Consistent marginals for the spin-1 Heisenberg tetramerized chain

Each cell n ∈ ℤ has spins aₙ, bₙ, cₙ and dₙ of length 1 (ħ = 1), and

H = Σₙ [−aₙ·bₙ − bₙ·cₙ − cₙ·dₙ + dₙ·aₙ₊₁].

Bound the ground-state energy per cell, e, by requiring a cluster's density matrix to look translation invariant.

Gaps and percentages come from the printed, rounded numbers.

On the consecutive sites a₁, b₁, c₁, d₁, a₂, b₂ (written a₁…b₂), sharing each term equally among its copies gives

K = −(1/2) (a₁·b₁ + a₂·b₂) − b₁·c₁ − c₁·d₁ + d₁·a₂,

whose translates add up to H. The lowest sectors of K begin at −4.5184 for total spin 2 (40 multiplets), −4.382 for 3 (29) and −4.148 for 4 (15). So e ≥ −4.5184 (bounds are verified and rounded outwards). Averaged over translations, the true state has the same reduced density matrix (marginal) on a₁b₁ and a₂b₂, and minimizing ⟨K⟩ under that condition raises the bound to −4.4979. To see what matters, each row below requires one more operator to have the same mean on all its copies in the cluster. Each was picked for its gain and simplicity, from up to 13 tried at that step.

operator | copies' means in the previous optimal density matrix | e ≥ | part of the full gain so far
aₙ·bₙ | 0.99, 0.90 | −4.4980 | 99.5%

The multipliers of these conditions add terms that cancel between translates. Rounded, they give the certificate

K′ = −0.1 a₁·b₁ − 0.9 a₂·b₂ − b₁·c₁ − c₁·d₁ + d₁·a₂.

The lowest sectors of K′ begin at −4.348 for total spin 1, −4.4981 for 2 and −4.336 for 3. So e ≥ −4.4981. The last row's −4.4980 uses the multipliers before rounding, and the full −4.4979 uses all the conditions, in separate certificates.

Matrix-product states of bond dimension χ give e ≤ −4.353 (χ = 2), −4.415 (χ = 4), −4.432 (χ = 8), −4.435 (χ = 16) and −4.437 (χ = 32). The best product state found has −4.000, so the correlation energy is about 0.437. The table's three lower bounds impose no condition, equal means for the terms of H, and equal marginals. The gap from the third to −4.437 is given relative to the correlation energy.

best cluster tried of each length | states | no condition | terms of H | marginals | gap | time
b₁…b₂ | 243 | −4.506 | −4.506 | −4.506 | 16% | 0.04 s
a₁…b₂ | 729 | −4.5184 | −4.4980 | −4.4979 | 14% | 0.4 s
a₁…c₂ | 2187 | −4.521 | −4.490 | −4.489 | 12% | 1 s

Hence −4.489 ≤ e ≤ −4.437. The lower bound comes from the marginals on a₁…c₂, by a separate certificate that is not printed. On a₁…c₂, operators outside H close 2% of the gap left at −4.490.

uncertified mean | optimum on 6 spins | on 7 | trial state
aₙ·bₙ | 0.945 | 0.939 | 0.925
bₙ·cₙ | 0.990 | 0.986 | 0.977
cₙ·dₙ | 0.932 | 0.939 | 0.925
dₙ·aₙ₊₁ | −1.631 | −1.624 | −1.609

The optimum has entropy 2.32 bits on a₁…b₂ but 2.49 on a₁b₁, a drop that no translation-invariant state can have. On a₁…c₂ the drop is 1.6 bits.

With coefficient g on O = dₙ·aₙ₊₁, equal marginals within a₁…c₂ and freshly optimized trial states with χ ≤ 16 give:

g | e ≥ | e ≤ | product state | gap | ⟨O⟩ at the optimum | in the trial state
0.25 | −3.336 | −3.309 | −3.250 | 46% | −1.417 | −1.345
0.5 | −3.703 | −3.662 | −3.500 | 25% | −1.511 | −1.471
1 | −4.489 | −4.435 | −4.000 | 12% | −1.624 | −1.608
1.5 | −5.320 | −5.262 | −4.500 | 7.6% | −1.696 | −1.691
2 | −6.182 | −6.122 | −5.000 | 5.3% | −1.749 | −1.749